Ising model on the honeycomb lattice, with J₁, J₂, J₃, J₅, J₆ and J₇

The infinite honeycomb lattice consists of the integer points (x, y) with x − y not divisible by 3, with metric R² = x² + xy + y². Each site has a spin σ = ±1, and H = Σ J σᵢσⱼ, counting each pair once, with couplings labelled by symmetry class.

class | R² | example | pairs per site
1 | 1 | (1,0) to (0,1) | 3/2
2 | 3 | (2,0) to (0,1) | 3
3 | 4 | (−1,0) to (1,0) | 3/2
5 | 9 | (−2,0) to (1,0) | 3
6 | 12 | (−2,0) to (0,2) | 3
7 | 13 | (4,0) to (0,1) | 3

Bound the ground-state energy per site, E₀, for (J₁, J₂, J₃, J₅, J₆, J₇) = (8, 1, 2, −1, 1, −1), (−12, 11, 6, 11, −2, 13), (20, 11, −2, 7, 8, 3) and (12, 1, −2, 3, 1, 1).

With spatial averages C = ⟨σᵢσⱼ⟩, the energy per site is E = (3/2)J₁C₁ + 3J₂C₂ + (3/2)J₃C₃ + 3J₅C₅ + 3J₆C₆ + 3J₇C₇. An inequality that holds in every state of a small cluster can be averaged over all the cluster's symmetry images. That makes it a linear constraint on these moments in any configuration, periodic or not. Below, a, b, c, … are the values on a cluster's sites, in order, and brackets give the classes of their pairs. Each step adds a constraint that the last optimum violates, and minimizes E again. The steps were picked from a wider search, with the final certificate known.

For (8, 1, 2, −1, 1, −1), E = 12C₁ + 3C₂ + 3C₃ − 3C₅ + 3C₆ − 3C₇. Term by term, E ≥ −27 at the moments (C₁, C₂, C₃, C₅, C₆, C₇) = (−1, −1, −1, 1, −1, 1).
On the triangle a (1,0), b (4,0), c (0,1) [ac in class 1; ab in 5; bc in 7], ⟨(a−b+c)²⟩ = 3 + 2C₁ − 2C₅ − 2C₇ ≥ 1, as the sum is odd, so L₁ = 1 + C₁ − C₅ − C₇ ≥ 0. It was −2 at the last optimum; now linear programming gives E ≥ −21 at (−1, −1, −1, 1, −1, −1).
On the triangle a (1,0), b (2,0), c (0,1) [ab, ac in 1; bc in 2], (a+b+c)² ≥ 1 gives L₂ = 1 + 2C₁ + C₂ ≥ 0. It was −2; now E ≥ −15 at (−1, 1, −1, 1, −1, −1).
On (−1,0), (1,0), (1,2) [ab, bc in 3; ac in 6], (a+b+c)² ≥ 1 gives L₃ = 1 + 2C₃ + C₆ ≥ 0. It was −2; now E ≥ −12 at (−1, 1, 0, 1, −1, −1).
On (0,−1), (1,0), (2,1) [ab, bc in 2; ac in 6], (a−b+c)² ≥ 1 gives L₄ = 1 − 2C₂ + C₆ ≥ 0. It was −2; now E ≥ −21/2 at (−1/2, 0, 0, 1, −1, −1/2).
On (2,−2), (−2,0), (0,2) [all pairs in class 6], (a+b+c)² ≥ 1 gives L₅ = 1 + 3C₆ ≥ 0. It was −2; now E ≥ −10 at (−2/3, 1/3, −1/3, 1, −1/3, −2/3).
The certificate is E + 10 = 3L₁ + (9/2)L₂ + (3/2)L₃ + (3/4)L₄ + (1/4)L₅, in which no term is negative. From above, a search of periodic cells suggests σ = −1 only where 7x − y ≡ 1, 2, 5, 7, 11, 16, 20, 22 mod 24 (16-site cell). Per cell 20 of 24, 16 of 48, 16 of 24, 24 of 48, 32 of 48 and 16 of 48 pairs are antiparallel, and the moments are (−2/3, 1/3, −1/3, 0, −1/3, 1/3), so E₀ = −10.
Relative to the ordering energy (a uniformly random configuration’s energy minus this one’s), 10, the gap went 170%, 110%, 50%, 20%, 5.0%, 0, and dropping one constraint reopens it to 50% (L₁), 70% (L₂), 20% (L₃), 10% (L₄) or 5.0% (L₅). The simpler choice of σ = −1 only where x − y ≡ 1 mod 3 (2-site cell) has moments (−1, 1, −1, 1, 1, −1), so the certificate's nonzero term is L₅ = 4, and it lies (1/4)·4 = 1 above the lower bound.

For (−12, 11, 6, 11, −2, 13), E = −18C₁ + 33C₂ + 9C₃ + 33C₅ − 6C₆ + 39C₇. With L₁ to L₅, E ≥ −138 at (1, −1, −1, −1, 1, −1).
On (1,−1), (4,0), (0,1) [ac in 2; ab, bc in 7], (a+b+c)² ≥ 1 gives L₆ = 1 + C₂ + 2C₇ ≥ 0. It was −2; now E ≥ −99 at (1, −1, −1, −1, 1, 0).
On (0,1), (3,1), (0,4) [all pairs in class 5], (a+b+c)² ≥ 1 gives L₇ = 1 + 3C₅ ≥ 0. It was −2; now E ≥ −77 at (1, −1, −1, −1/3, 1, 0).
On the sites of L₂, (b+c−a)² ≥ 1 gives L₈ = 1 − 2C₁ + C₂ ≥ 0. It was −2; now E ≥ −59 at (0, −1, −1, −1/3, 1, 0).
On (−1,0), (1,0), (2,1) [bc in 2; ab in 3; ac in 7], (a+b+c)² ≥ 1 gives L₉ = 1 + C₂ + C₃ + C₇ ≥ 0. It was −1; now E ≥ −50 at (1, 1, −1, −1/3, 1, −1).
On (4,0), (0,1), (0,2) [bc in 1; ac in 6; ab in 7], (a+b−c)² ≥ 1 gives L₁₀ = 1 − C₁ − C₆ + C₇ ≥ 0. It was −2, but (0, −1, 0, −1/3, 1, 0) still reaches −50.
On (2,0), (0,1), (1,2) [all pairs in class 2], (a+b+c)² ≥ 1 gives L₁₁ = 1 + 3C₂ ≥ 0. It was −2; now E ≥ −46 at (1/3, −1/3, −1/3, −1/3, 1/3, −1/3).
On a (1,0), b (2,0), c (−1,1), d (2,1), e (0,4) [ab, bd in 1; ac, ad in 2; bc, de in a further class 4, with R² = 7; cd in 5; be in 6; ae, ce in 7], ⟨(a−b+c+d+e)²⟩ = 5 − 4C₁ + 4C₂ + 2C₅ − 2C₆ + 4C₇ ≥ 1, so L₁₂ = 2 − 2C₁ + 2C₂ + C₅ − C₆ + 2C₇ ≥ 0. It was −2/3; now E ≥ −42 at (1/3, −1/3, −1/3, −1/3, −1/3, −1/3).
On a (1,−1), b (1,0), c (2,0), d (4,0), e (0,1) [ab, bc, be in 1; ac, ae, ce in 2; cd in 3; bd in 5; ad, de in 7], ⟨(a−b+c+d+e)²⟩ = 5 − 6C₁ + 6C₂ + 2C₃ − 2C₅ + 4C₇ ≥ 1, so L₁₃ = 2 − 3C₁ + 3C₂ + C₃ − C₅ + 2C₇ ≥ 0. It was −2/3; now E ≥ −122/3 at (1/3, 1/9, −5/9, −1/3, 1/9, −5/9).
The certificate is E + 122/3 = 8L₆ + (29/3)L₇ + 7L₉ + 6L₁₂ + 2L₁₃. Take σ = −1 only at (0,−1), (1,−1), (−1,0), (1,0), (2,0), (−1,1), (0,1), (3,1), (1,5), with periods (3,3), (−3,6) (18-site 3×3 cell). Per cell 9 of 27, 24 of 54, 21 of 27, 36 of 54, 24 of 54 and 42 of 54 pairs are antiparallel, which matches the optimum, so E₀ = −122/3.
Relative to the ordering energy, 122/3, the gap went 239%, 143%, 89%, 45%, 23%, 23%, 13%, 3.3%, 0, and dropping one constraint reopens it to 23% (L₆), 43% (L₇), 8.2% (L₉), 6.6% (L₁₂) or 3.3% (L₁₃). For general couplings the multipliers are (3J₃ + 6J₇ − 3J₁ − 12J₂)/4 on L₃, (4J₆ + 4J₇ − 2J₂ − J₃)/2 on L₆, (3J₁ + 20J₂ − 5J₃ + 12J₅ + 20J₆ − 10J₇)/12 on L₇, (3J₁ + 8J₂ + J₃ − 4J₆ − 4J₇)/2 on L₉, (3J₃ + 6J₇ − 3J₁ − 12J₂ − 12J₆)/4 on L₁₂ and (4J₂ − J₃ + 4J₆ − 2J₇)/2 on L₁₃. Varying J₂ alone, the proof holds for 10 ≤ J₂ ≤ 11.

For (20, 11, −2, 7, 8, 3), E = 30C₁ + 33C₂ − 3C₃ + 21C₅ + 24C₆ + 9C₇. With L₁ to L₁₃, E ≥ −42 at (−1/3, −1/3, 1, −1/3, −1/3, −1/3).
On the sites of L₃, (a−b+c)² ≥ 1 gives L₁₄ = 1 − 2C₃ + C₆ ≥ 0. It was −4/3; now E ≥ −40 at (−1/3, −1/3, 1/3, −1/3, −1/3, −1/3).
On a (1,0), b (4,0), c (0,1), d (0,2), e (3,2) [ac, cd in 1; ad, be in 2; ab, de in 5; ae, bd in 6; bc, ce in 7], ⟨(a+b+c+d+e)²⟩ = 5 + 4C₁ + 4C₂ + 4C₅ + 4C₆ + 4C₇ ≥ 1, so L₁₅ = 1 + C₁ + C₂ + C₅ + C₆ + C₇ ≥ 0. It was −2/3; now E ≥ −34 at (−1/3, −1/3, 1/3, −1/3, −1/3, 1/3).
On the centred hexagon a (2,−2), b (0,−1), c (3,−1), d (1,0), e (−1,1), f (2,1), g (0,2) [ab, ac, ad, bd, be, cd, cf, de, df, dg, eg, fg in 2; ae, af, bc, bg, cg, ef in 5; ag, bf, ce in 6], ⟨(a+b+c+d+e+f+g)²⟩ = 7 + 24C₂ + 12C₅ + 6C₆ ≥ 1, so L₁₆ = 1 + 4C₂ + 2C₅ + C₆ ≥ 0. It was −4/3; now E ≥ −59/2 at (−1/2, 0, 1/3, −1/3, −1/3, 1/6).
On a (−1,0), b (1,0), c (0,1), d (−3,2), e (0,2) [bc, ce in 1; ac, be in 2; ab, ad in 3; ae, cd in 4; de in 5; bd in 6], ⟨(b+c+d+e−a)²⟩ = 5 + 4C₁ − 4C₃ + 2C₅ + 2C₆ ≥ 1, so L₁₇ = 2 + 2C₁ − 2C₃ + C₅ + C₆ ≥ 0. It was −1/3; now E ≥ −29 at (−1/2, 0, 1/6, −1/3, −1/3, 1/6).
The certificate is E + 29 = 9L₂ + (13/4)L₅ + L₇ + 9L₁₅ + (15/4)L₁₆ + (3/2)L₁₇. Take σ = −1 only where 4x − y ≡ 1, 4, 7, 10, 14, 17, 20, 23 mod 24 (16-site cell). Per cell 18 of 24, 24 of 48, 10 of 24, 32 of 48, 32 of 48 and 20 of 48 pairs are antiparallel, which matches the optimum, so E₀ = −29.
Relative to the ordering energy, 29, the gap went 45%, 38%, 17%, 1.7%, 0, and dropping one constraint reopens it to 21% (L₂), 19% (L₅), 6.9% (L₇), 21% (L₁₅), 17% (L₁₆) or 1.7% (L₁₇). As C₃ = 1/6 + (1/2)L₂ + (5/24)L₅ + (1/4)L₇ − (1/8)L₁₆ − (1/2)L₁₇, any configuration within ε of E₀ has 1/6 − (1/3)ε ≤ C₃ ≤ 1/6 + (1/4)ε.

For (12, 1, −2, 3, 1, 1), E = 18C₁ + 3C₂ − 3C₃ + 9C₅ + 3C₆ + 3C₇. With L₁ to L₁₇, E ≥ −19 at (−1, 1, 1/3, −1/3, 1, −1).
On (−1,0), (1,0), (0,1) [bc in 1; ac in 2; ab in 3], (b+c−a)² ≥ 1 gives L₁₈ = 1 + C₁ − C₂ − C₃ ≥ 0. It was −4/3; now E ≥ −16 at (−5/6, 2/3, −1/2, −1/3, 1/3, −5/6).
On the sites of L₁₀, (a+b+c)² ≥ 1 gives L₁₉ = 1 + C₁ + C₆ + C₇ ≥ 0. It was −1/3; now E ≥ −15 at (−1, 1, −1, −1/3, 1, −1).
On a (0,−1), b (1,−1), c (−1,0), d (1,0), e (2,0), f (2,1), g (0,2), k (1,2), add these lines, whose means follow the arrows:
  2(bd + fk) + ab + ac + de + ef + gk → 9C₁
  ad + bc + be + ek + fg − dg → 4C₂
  cd → C₃
  ce → C₅
  af + ck → 2C₆
  ak + cf → 2C₇
  ae − bg → 0, in class 4
Over 2⁸ states the least sum is −5, so L₂₀ = 5 + 9C₁ + 4C₂ + C₃ + C₅ + 2C₆ + 2C₇ ≥ 0. It was −4/3; now E ≥ −43/3 at (−5/9, 1/9, 1/3, −1/3, 1/9, −1/3).
On a (0,−1), b (−1,0), c (1,0), d (2,0), e (−1,1), f (0,1), g (2,1), k (0,2), l (1,2), add:
  2fk + ab + be + cf + dg + ef + gl + kl → 9C₁
  ae + ek − (ac + cg + df) → −C₂
  −(cl + dk + fg) → −3C₃
  ak + bd → 2C₅
  ag → C₆
  al + bg → 2C₇
Over 2⁹ states the least sum is −6, so L₂₁ = 6 + 9C₁ − C₂ − 3C₃ + 2C₅ + C₆ + 2C₇ ≥ 0. It was −4/3; now E ≥ −40/3 at (−5/9, 1/9, 1/9, −1/3, −1/3, 2/9).
The certificate is E + 40/3 = 2L₂ + (1/4)L₅ + (25/12)L₇ + (1/4)L₁₇ + (1/2)L₂₀ + L₂₁. Take σ = −1 only at (0,−1), (1,−1), (2,0), (4,0), (−1,1), (0,1), (1,2), (3,2), (−1,3), (1,3), (−1,4), (3,4), with periods (6,0), (0,6) (24-site 2√3×2√3 cell). Per cell 28 of 36, 32 of 72, 16 of 36, 48 of 72, 48 of 72 and 28 of 72 pairs are antiparallel, which matches the optimum, so E₀ = −40/3.
Relative to the ordering energy, 40/3, the gap went 43%, 20%, 13%, 7.5%, 0, and dropping one constraint reopens it to 4.5% (L₂), 0.83% (L₅), 31% (L₇), 0.23% (L₁₇), 2.1% (L₂₀) or 7.5% (L₂₁). As C₇ = 2/9 − (17/6)L₂ − (7/12)L₅ − (11/36)L₇ + (7/12)L₁₇ + (2/3)L₂₀ − (1/6)L₂₁, any configuration within ε of E₀ has 2/9 − (7/3)ε ≤ C₇ ≤ 2/9 + (7/3)ε.

The searches whose results were kept took 0.7 s.